³³Si in the d5/2–s1/2–d3/2 shell model with a Gaussian force, spin 3/2

³³Si is modelled as six protons and eleven neutrons outside an inert ¹⁶O core, in the finite basis of the orbits 0d5/2, 1s1/2 and 0d3/2 at ε = 0, 0.9 and 5.1 MeV. They interact only through the force v exp(−r₁₂²/(0.6 b)²), for oscillator orbitals of length b, with v = −60, −60, 0 and 0 MeV in triplet-even, singlet-even, triplet-odd and singlet-odd states. Bound E, the lowest of the 254 levels with spin I = 3/2.

Bounds are rounded outwards (lower ones down, upper ones up). Gaps come from the printed numbers, and each set of other percentages is rounded to sum to 100%, counting any unlisted rest.

Diagonal elements of the interaction V, in MeV:
d5/2–d5/2, J = 0…5: −2.05, −1.14, −0.54, −0.73, −0.27, −1.36
d5/2–s1/2, J = 2, 3: −0.48, −1.19 (T = 0) and −0.72, 0 (T = 1)
d5/2–d3/2, J = 1…4: −2.50, −1.13, −0.62, −1.36 (T = 0) and 0, −0.27, 0, −1.09 (T = 1)
s1/2–s1/2, J = 0, 1: −1.68, −1.68
s1/2–d3/2, J = 1, 2: −1.19, −0.72 (T = 0) and 0, −0.48 (T = 1)
d3/2–d3/2, J = 0…3: −1.37, −0.91, −0.32, −1.14
Between J = 0 pairs in d5/2, s1/2, d3/2, V ≈ [−2.05, −0.66, −1.67; −0.66, −1.68, −0.54; −1.67, −0.54, −1.37].

Average over all determinants of protons (d5/2)⁶, neutrons (d5/2)⁶ (s1/2)² (d3/2)³. Pair counts times means of the unrounded V, isospin 0 then 1, are 21·(−1.1196) + 45·(−0.4815) for d5/2–d5/2, 6·(−0.8942) + 18·(−0.2981) for d5/2–s1/2, 9·(−1.2422) + 27·(−0.4653) for d5/2–d3/2, 1·(−1.6831) for s1/2–s1/2, 6·(−0.2981) for s1/2–d3/2 and 3·(−0.4923) for d3/2–d3/2. With Σε = 17.1, this centroid, taken without regard to spin, is −67.50.

H is the sum over 136 pairs of V + (ε₁ + ε₂)/16, whose lowest eigenvalues, with their (J, T), are at least −3.557 (0, 1), −3.543 (1, 0), −1.845 (3, 0) and −1.734 (2, 1). So E ≥ 136·(−3.557) ≥ −483.76. By Sasaki's bound one pair state holds at most (17 − 1)/2 = 8 pairs, so filling the multiplets gives E ≥ 24·(−3.557) + 24·(−3.543) + 56·(−1.845) + 32·(−1.734) ≥ −329.21.

Minimizing ⟨H⟩ over two-body density matrices that obey necessary conditions gives a lower bound. Coupled to good angular momentum, the matrix has 63 entries, with ⟨I²⟩ = 15/4 (which fixes the spin only on average) and ⟨T²⟩ ≥ 35/4. D, Q and G require ⟨O†O⟩ ≥ 0 for O = aa, a†a† and a†a, and T1 and T2 require ⟨O†O + OO†⟩ ≥ 0 for a†a†a† and a†a†a, in blocks labelled by the rank and isospin of O. Where a row's optimum clearly violates a block not yet imposed, one is named. The last row gives up isospin averaging, to fix exactly Z = 6 valence protons.
conditions | blocks, largest size | E ≥ | gap | violated eigenvalue | time
D | 10, 5 | −340.91 | 18007% | G(1, 0): −21 | 40 ms
DQ | 20, 5 | −100.71 | 2099% | G(1, 0): −1.2 | 60 ms
DG | 22, 8 | −77.43 | 558% | Q(3, 0): −0.17 | 0.1 s
DQG | 32, 8 | −72.72 | 246% | T2(1/2, 1/2): −0.087 | 0.1 s
+T1 | 45, 22 | −72.44 | 227% | T2(1/2, 1/2): −0.066 | 0.2 s
+T2 | 60, 66 | −71.56 | 169% | – | 1 s
+sharp Z | 64, 130 | −69.25 | 16% | – | 34 s
From above, diagonalization (1,322 states, 0.3 s) gives −69.01. So −69.25 ≤ E ≤ −69.01 MeV, with the lower bound from the +sharp Z row, whose own certificate isn't printed. Gaps to that upper bound are shares of 1.51 MeV, the trial state's gain below the centroid.

In the trial state, the DQG certificate's squares make up its gap of 3.71 MeV (G 56%, Q 39%, D 5%). Of its 12 G blocks, these matter most. Listed, from unrounded values, are the lowest eigenvalue at the DQ optimum, the MeV lost if the block is dropped, its squares' value in the trial state, and the main transitions in its leading square.
block | eigenvalue | loss | value | transitions
(1, 0) | −1.22 | 8.2 | 0.90 | 53% d3/2→d5/2, 24% d5/2→d5/2, 11% s1/2→s1/2
(2, 0) | −1.14 | 2.3 | 0.55 | 47% d3/2→d5/2, 24% d3/2→s1/2, 18% d3/2→d3/2
(3, 0) | −1.04 | 0.95 | 0.56 | 61% d3/2→d5/2, 30% d5/2→d5/2, 7% d3/2→d3/2
(4, 0) | −0.47 | 0.022 | 0.04 | 87% d3/2→d5/2, 13% d5/2→d3/2

The orbits' occupations (uncertified), and the number of pairs in the fullest J = 0 isotriplet:
optimum | d5/2 | s1/2 | d3/2 | pairs
DQ | 9.97 | 3.03 | 4.00 | 12.38
DQG | 10.59 | 3.03 | 3.38 | 3.02
+T1 | 10.58 | 3.02 | 3.40 | 3.00
+T2 | 10.98 | 2.93 | 3.09 | 3.00
diagonalization | 11.09 | 2.73 | 3.18 | 3.05

With ⟨H⟩ ≤ −69.01 added, the last rung proves that the lowest state has, on average, 10.34 to 11.59 nucleons in d5/2, 2.24 to 3.45 in s1/2 and 3.05 to 3.45 in d3/2. So d5/2 holds at least 0.41 fewer than the 12 of simple filling.